Density-matrix bounds for H₂CAlH as the Al–C bond stretches, (4e, 5o)

The model geometry is planar C2v, with these bond lengths in Å: Al–C 1.79; C–H1, C–H2 1.09; Al–H3 1.57. Angles: C–Al–H3 180°, H1–C–Al 123°. From there Al–C is set to r = 1.5, 1.79, 2.1, 2.6, 3, 3.6 and 4.5 Å, the pieces moving rigidly. At each point H is the Coulomb Hamiltonian of 4 electrons in the 5 natural orbitals of a ¹A₁ CASSCF/cc-pVDZ solution, with 9 inner orbitals (6 a₁, 1 b₁, 2 b₂) kept full. This finite model is defined by its integrals in double precision, and its lower bounds say nothing about the continuum.

Orbitals at 1.79 Å (C2v labels; main atomic weights; outer means beyond the valence shells):
1 (a₁): σ(Al–C); C 2p 45%, Al 3s 20%, Al 3p 17%
2 (b₁): π(Al–C); C 2p 61%, Al 3p 38%
3 (b₁): π*(Al–C); Al 3p 58%, C 2p 39%
4 (a₁): σ*(Al–C); Al 3s 45%, C 2p 20%, C 2s 16%
5 (b₂): partly outer

E(r) is H's lowest singlet eigenvalue, in millihartree (mEh) from −281.424 hartree. The correlation energy will mean its depth below the restricted Hartree–Fock solution of H that is reached from Φ, the closed-shell determinant of these orbitals with most weight in that state. How do the lower bounds hold up along this path, and do MP2 or coupled cluster fall below them?

Energy bounds are rounded outwards (lower ones down, upper ones up), and MP2, CCSD and CCSD(T) energies towards E. The bounds' gaps, and the percentages that follow, come from the printed numbers, and are rounded up where marked ≤.

⟨H⟩ is linear in the one- and two-electron density matrices (the moments), so its minimum under conditions that every state obeys is a lower bound, here certified in interval arithmetic. The minimizing moments are called the optimum. With annihilators a, occupations n = a†a and their total N, ⟨B†B⟩ ≥ 0 for any linear combination B of monomials aa (D), a†a† (Q) or a†a (G). For aaa (T1) or a†aa (T2), the three-electron terms cancel in ⟨B†B + BB†⟩ ≥ 0. The moments are spin-invariant, and obey the sum rules ⟨X(N − 4)⟩ = ⟨XS_z⟩ = 0 for X = 1 or a†a.

Full CI gives the trial state Ψ (¹A₁), which is numerically exact, so the gaps below are the lower bounds' own slack.
r | natural occupations | weight of Φ | correlation energy | E ≤
1.5 Å | 1.97 1.95 0.04 0.03 0.01 | 0.96 | 48.2 | 16.581
1.79 Å | 1.96 1.92 0.08 0.04 0.01 | 0.94 | 58.1 | −58.092
2.1 Å | 1.93 1.85 0.15 0.06 0.01 | 0.89 | 75.3 | −37.290
2.6 Å | 1.83 1.63 0.35 0.18 0.01 | 0.75 | 114 | 31.476
3 Å | 1.65 1.40 0.57 0.37 0.00 | 0.57 | 137 | 69.092
3.6 Å | 1.91 1.84 0.10 0.08 0.08 | 0.88 | 56.4 | 50.048
4.5 Å | 1.91 1.86 0.09 0.07 0.07 | 0.89 | 54.0 | 44.279

Lower bounds, with each gap as a share of the correlation energy:
r | DQ | DQG | DQG+T1 | DQG+T1+T2
1.5 Å | −76.4 (193%) | 14.29 (4.8%) | 16.020 (1.2%) | 16.466 (0.24%)
1.79 Å | −171.6 (195%) | −60.93 (4.9%) | −58.902 (1.4%) | −58.260 (0.29%)
2.1 Å | −191.6 (205%) | −41.27 (5.3%) | −38.506 (1.6%) | −37.617 (0.43%)
2.6 Å | −219 (220%) | 26.23 (4.6%) | 29.672 (1.6%) | 30.866 (0.54%)
3 Å | −265 (244%) | 64.23 (3.5%) | 66.65 (1.8%) | 68.489 (0.44%)
3.6 Å | −184 (415%) | 49.964 (0.15%) | 50.001 (0.083%) | 50.047 (≤ 0.0018%)
4.5 Å | −233 (513%) | 44.247 (0.059%) | 44.256 (0.043%) | 44.278 (≤ 0.0019%)
mean seconds | 0.01 | 0.03 | 0.05 | 0.1

Next is the DQG optimum, uncertified. An eigenvalue is the least value of a condition's mean square over B with coefficients of norm 1 (– if above −10⁻⁵).
r | DQG gap | largest difference from Ψ's occupations | T1 eigenvalue | T2 eigenvalue | gap closed by T1
1.5 Å | 2.291 | 0.0049 | −0.0043 | −0.0074 | 76%
1.79 Å | 2.838 | 0.0074 | −0.0048 | −0.0076 | 71%
2.1 Å | 3.98 | 0.010 | −0.0075 | −0.012 | 69%
2.6 Å | 5.246 | 0.043 | −0.018 | −0.029 | 66%
3 Å | 4.862 | 0.079 | −0.040 | −0.068 | 50%
3.6 Å | 0.084 | 0.0008 | −0.00023 | −0.0011 | 44%
4.5 Å | 0.032 | 0.0002 | −0.00003 | −0.00060 | 28%

At 1.79 Å, Ψ has the leading weights |22000⟩ 0.938, |20200⟩ 0.030, |11110⟩ 0.018 (digits are occupations of that point's natural orbitals, in order). The DQG optimum violates T1, for example on orbitals 1 [σ(Al–C)], 4 [σ*(Al–C)] and 5 [partly outer]. Take B₁ = a₅↓a₅↑a₄↑ and B₂ = a₄↑a₁↓a₁↑ (braces are anticommutators).
rounded mean of | Ψ | DQG
{B₁†, B₁} = n₄↑n₅↑n₅↓ + (1−n₄↑)(1−n₅↑)(1−n₅↓) = 1 − n₄↑ − n₅↑ − n₅↓ + n₄↑n₅↑ + n₄↑n₅↓ + n₅↑n₅↓ | 0.9776 | 0.9787
{B₂†, B₂} = n₁↑n₁↓n₄↑ + (1−n₁↑)(1−n₁↓)(1−n₄↑) | 0.0046 | 0.0018
{B₁†, B₂} = [n₄↑ + (1−n₄↑)]a†₅↑a†₅↓a₁↓a₁↑ = a†₅↑a†₅↓a₁↓a₁↑ | −0.0545 | −0.0668
In the last column the cross term's size exceeds the Cauchy–Schwarz limit √(0.9787×0.0018) = 0.0420. For B = B₁ + 10B₂, ⟨B†B + BB†⟩ = 0.9787 + 100×0.0018 − 20×0.0668 = −0.1773, against 0.3476 in Ψ. Alone, this 2×2 block gives E ≥ −60.67, closing 9.2% of the gap.

That optimum also violates T2, for example on orbitals 1 [σ(Al–C)], 2 [π(Al–C)], 3 [π*(Al–C)] and 4 [σ*(Al–C)]. Take B₁ = a†₂↓a₁↓a₁↑ and B₂ = a†₃↓a₄↑a₁↓.
rounded mean of | Ψ | DQG
{B₁†, B₁} = n₁↑n₁↓(1−n₂↓) + (1−n₁↑)(1−n₁↓)n₂↓ = n₂↓ + n₁↑n₁↓ − n₁↑n₂↓ − n₁↓n₂↓ | 0.0421 | 0.0401
{B₂†, B₂} = n₁↓(1−n₃↓)n₄↑ + (1−n₁↓)n₃↓(1−n₄↑) | 0.0042 | 0.0000
{B₁†, B₂} = −[n₁↓ + (1−n₁↓)]a†₁↑a†₃↓a₄↑a₂↓ = −a†₁↑a†₃↓a₄↑a₂↓ | −0.0093 | −0.0107
In the last column B₂ has a mean square of about zero, which by Cauchy–Schwarz leaves no room for such a cross term. For B = B₁ + 3B₂, ⟨B†B + BB†⟩ = 0.0401 + 9×0.0000 − 6×0.0107 = −0.0241, against 0.0241 in Ψ. Alone, this 2×2 block gives E ≥ −60.82, closing 3.9% of the gap.

At 2.6 Å, where the DQG gap is largest in mEh, Ψ has the leading weights |22000⟩ 0.749, |20200⟩ 0.127, |11110⟩ 0.065. The DQG optimum violates T2, for example on orbitals 2 [π(Al–C)], 3 [π*(Al–C)] and 4 [σ*(Al–C)]. Take B₁ = a†₂↑a₄↑a₃↑ and B₂ = a†₄↓a₃↑a₂↓.
rounded mean of | Ψ | DQG
{B₁†, B₁} = (1−n₂↑)n₃↑n₄↑ + n₂↑(1−n₃↑)(1−n₄↑) = n₂↑ − n₂↑n₃↑ − n₂↑n₄↑ + n₃↑n₄↑ | 0.768 | 0.782
{B₂†, B₂} = n₂↓n₃↑(1−n₄↓) + (1−n₂↓)(1−n₃↑)n₄↓ | 0.007 | −0.002
{B₁†, B₂} = −[n₃↑ + (1−n₃↑)]a†₄↑a†₄↓a₂↓a₂↑ = −a†₄↑a†₄↓a₂↓a₂↑ | 0.074 | 0.092
The last column's −0.002 for B₂ is already impossible, and the cross term makes it worse. For B = B₁ − 6B₂, ⟨B†B + BB†⟩ = 0.782 − 36×0.002 − 12×0.092 = −0.394, against 0.132 in Ψ. Alone, this 2×2 block gives E ≥ 27.21, closing 19% of the gap.

That optimum also violates T1, for example on orbitals 1 [σ(Al–C)], 2 [π(Al–C)] and 4 [σ*(Al–C)]. Take B₁ = a₂↓a₂↑a₁↑ and B₂ = a₄↓a₄↑a₁↑.
rounded mean of | Ψ | DQG
{B₁†, B₁} = n₁↑n₂↑n₂↓ + (1−n₁↑)(1−n₂↑)(1−n₂↓) = 1 − n₁↑ − n₂↑ − n₂↓ + n₁↑n₂↑ + n₁↑n₂↓ + n₂↑n₂↓ | 0.766 | 0.783
{B₂†, B₂} = n₁↑n₄↑n₄↓ + (1−n₁↑)(1−n₄↑)(1−n₄↓) | 0.010 | −0.001
{B₁†, B₂} = [n₁↑ + (1−n₁↑)]a†₂↑a†₂↓a₄↓a₄↑ = a†₂↑a†₂↓a₄↓a₄↑ | −0.074 | −0.092
The last column's −0.001 for B₂ is already impossible, and the cross term makes it worse. For B = B₁ + 6B₂, ⟨B†B + BB†⟩ = 0.783 − 36×0.001 − 12×0.092 = −0.357, against 0.238 in Ψ. Alone, this 2×2 block gives E ≥ 26.94, closing 14% of the gap.

At 4.5 Å, Ψ has the leading weights |22000⟩ 0.889, |02200⟩ 0.040, |20002⟩ 0.033. The DQG optimum violates T1, for example on orbitals 1 [on C], 2 [on Al], 3 [C 2pπ] and 4 [Al 3pπ]. Take B₁ = a₄↑a₁↓a₁↑, B₂ = a₃↑a₂↓a₁↑ and B₃ = a₃↑a₁↓a₁↑.
rounded mean of | Ψ | DQG
{B₁†, B₁} = n₁↑n₁↓n₄↑ + (1−n₁↑)(1−n₁↓)(1−n₄↑) = 1 − n₁↑ − n₁↓ − n₄↑ + n₁↑n₁↓ + n₁↑n₄↑ + n₁↓n₄↑ | 0.073931 | 0.076963
{B₂†, B₂} = n₁↑n₂↓n₃↑ + (1−n₁↑)(1−n₂↓)(1−n₃↑) | 0.001462 | 0.001578
{B₃†, B₃} = n₁↑n₁↓n₃↑ + (1−n₁↑)(1−n₁↓)(1−n₃↑) | 0.000138 | 0.000124
{B₁†, B₂} = [n₁↑ + (1−n₁↑)]a†₁↓a†₄↑a₃↑a₂↓ = a†₁↓a†₄↑a₃↑a₂↓ | 0.000281 | 0.000009
{B₁†, B₃} = [n₁↑n₁↓ − (1−n₁↑)(1−n₁↓)]a†₄↑a₃↑ = −(1 − n₁↑ − n₁↓)a†₄↑a₃↑ | 0.002859 | 0.003017
{B₂†, B₃} = [n₁↑n₃↑ − (1−n₁↑)(1−n₃↑)]a†₂↓a₁↓ = −(1 − n₁↑ − n₃↑)a†₂↓a₁↓ | −0.000174 | −0.000165
For B = B₁ − 2B₂ − 22B₃, the last column gives ⟨B†B + BB†⟩ = 0.076963 + 4×0.001578 + 484×0.000124 − 4×0.000009 − 44×0.003017 − 88×0.000165 = −0.004013, against 0.004339 in Ψ. Alone, this 3×3 block gains next to nothing.

MP2, CCSD (iterated from the CISD amplitudes) and CCSD(T) are floating-point values for the same H, on the restricted Hartree–Fock solution that Φ relaxes to. A value below a lower bound is marked with the first rung that shows it. Unmarked values lie above E.
r | HOMO–LUMO gap (hartree) | MP2 | CCSD | CCSD(T)
1.5 Å | 0.66 | 28.5 | 16.760 | 16.722
1.79 Å | 0.50 | −43.2 | −57.80 | −57.82
2.1 Å | 0.39 | −17.6 | −36.54 | −36.63
2.6 Å | 0.28 | 72.3 | 35.0 | 30.48 < DQG+T1+T2
3 Å | 0.27 | 180.1 | 79.2 | 70.44
3.6 Å | 0.42 | 82.0 | 50.004 < DQG+T1+T2 | 50.004 < DQG+T1+T2
4.5 Å | 0.44 | 74.4 | 44.257 < DQG+T1+T2 | 44.257 < DQG+T1+T2
CCSD(T) is below this H's exact energy at 2.6 Å, 3.6 Å and 4.5 Å, at 2.6 Å by at least 30.866 − 30.48 = 0.386 mEh (0.34% of the correlation energy). CCSD is below this H's exact energy at 3.6 Å and 4.5 Å, at 3.6 Å by at least 50.047 − 50.004 = 0.043 mEh (0.076% of the correlation energy).

One point's lower bound and another's upper bound enclose E(4.5 Å) − E(1.79 Å), which the trial energies put at 102.371.
conditions | at least | at most | width over that
DQG | 44.247 − (−58.092) = 102.339 | 44.279 − (−60.93) = 105.209 | 2.8%
DQG+T1 | 44.256 − (−58.092) = 102.348 | 44.279 − (−58.902) = 103.181 | 0.81%
DQG+T1+T2 | 44.278 − (−58.092) = 102.37 | 44.279 − (−58.260) = 102.539 | 0.17%
DQG proves that 1.79 Å is the lowest of these points in this orbital space, whereas DQ cannot rule out 1.5 Å, 2.1 Å, 2.6 Å, 3 Å, 3.6 Å or 4.5 Å.